The transverse-field Ising model on a 9-site fragment of the face-centred cubic lattice, at Γ = 3

With Pauli matrices on 9 sites, H = C − Γ Σ Xᵢ and C = Σ J ZᵢZⱼ over 12 bonds:
J = −1 on 1–3, 1–5, 2–4, 2–6, 3–7, 4–8, 5–7, 5–9, 6–8, 6–9, 7–9, 8–9
Bound the lowest energy E₀.

Bounds are rounded outwards (lower ones down, upper ones up), and the values g(b) are rounded down before they are summed. Errors come from the printed bounds.

C is least, −12, in 2 configurations, such as all up. So −12 − 9×3 = −39 ≤ E₀ ≤ −27, the energy with every X = 1. Give each site half of its bonds' energy, of size at most ½Σ|J|. Xᵢ anticommutes with that, so E₀ ≥ −4×√(3² + 1²) − 4×√(3² + 1.5²) − √(3² + 2²) ≥ −29.672.

No off-diagonal element is positive, so E₀ ≥ min Hψ/ψ over configurations, for any ψ > 0 (Barta). Take ψ = r^(C/2) with r = 0.842. If flipping site i raises C by 2bᵢ, then Hψ/ψ = Σ g(bᵢ) with g(b) = −b/2 − 3×0.842ᵇ, which is at least −3.508 at b = 4, −3.291 at 3, −3.127 at 2, −3.026 at 1, −3 at 0, −3.063 at −1, −3.232 at −2, −3.526 at −3, −3.969 at −4. The worst configuration at each value of C:
C | configurations | down spins of the worst | Hψ/ψ
−12 | 2 | {} | g(4) + 4g(3) + 4g(2) ≥ −29.18
−8 | 16 | {1} | g(4) + 3g(3) + 2g(2) + g(1) + g(0) + g(−2) ≥ −28.893
−6 | 24 | {5} | 2g(3) + 4g(2) + g(1) + g(0) + g(−3) ≥ −28.642
−4 | 44 | {1,2} | g(4) + 2g(3) + 2g(1) + 2g(0) + 2g(−2) ≥ −28.606
−2 | 104 | {3,5} | 2g(3) + 3g(2) + g(−1) + 2g(−2) + g(−3) ≥ −29.016
0 | 120 | {1,2,3,5,6,7,8} | 2g(2) + 3g(1) + g(0) + g(−1) + g(−2) + g(−4) ≥ −28.596
2 | 104 | {2,3,5} | g(3) + g(2) + g(1) + g(0) + g(−1) + 3g(−2) + g(−3) ≥ −28.729
4 | 66 | {3,5,6} | g(2) + g(1) + 2g(0) + g(−1) + 2g(−2) + 2g(−3) ≥ −28.732
6 | 24 | {1,4,5,6,7} | g(1) + g(0) + 2g(−1) + 4g(−2) + g(−3) ≥ −28.606
8 | 8 | {3,4,5,6} | g(0) + 2g(−1) + 4g(−2) + 2g(−3) ≥ −29.106
So Barta's bound is E₀ ≥ −29.18.

The eigenvector certifies −28.13770 ≤ E₀ ≤ −28.13769. It has mean X ≈ 0.95, and weight ≈ 0.034 on the 2 minima of C. Optimized Barta and Rayleigh bounds, with sizes counted after symmetry, and errors from that upper end relative to the 1.13769 that it gains below −27:
  log ψ ∝ C (1 parameter): −29.150 (89%) and −28.115 (2.0%)
  a weight per bond (4 parameters): −29.056 (81%) and −28.116 (1.9%)
  + ZᵢZⱼ at distance 2 (7 parameters): −28.349 (19%) and −28.13697 (0.063%)
  + all ZᵢZⱼ (9 parameters): −28.239 (8.9%) and −28.13745 (0.021%)
  + any function of each bᵢ (12 parameters): −28.173 (3.1%) and −28.13764 (<0.01%)
Minimizing ⟨H⟩ subject only to ⟨O†O⟩ ≥ 0 needs no enumeration. It gives −28.183 (4.0%; 30 moments) with O spanned by 1 and single Paulis, −28.183 (4.0%; 60 moments) with bond ZZ too and −28.13827 (0.051%; 297 moments, 0.1 s) with all bond strings.

The two simple lower bounds at other fields, each retuned:
Γ | anticommutation ≥ | r | Barta ≥ | E₀ ≤
0.25 | −12.23 | 0.43 | −12.28 | −12.11
1 | −15.11 | 0.625 | −14.70 | −13.84
10 | −90.85 | 0.9504 | −90.63 | −90.30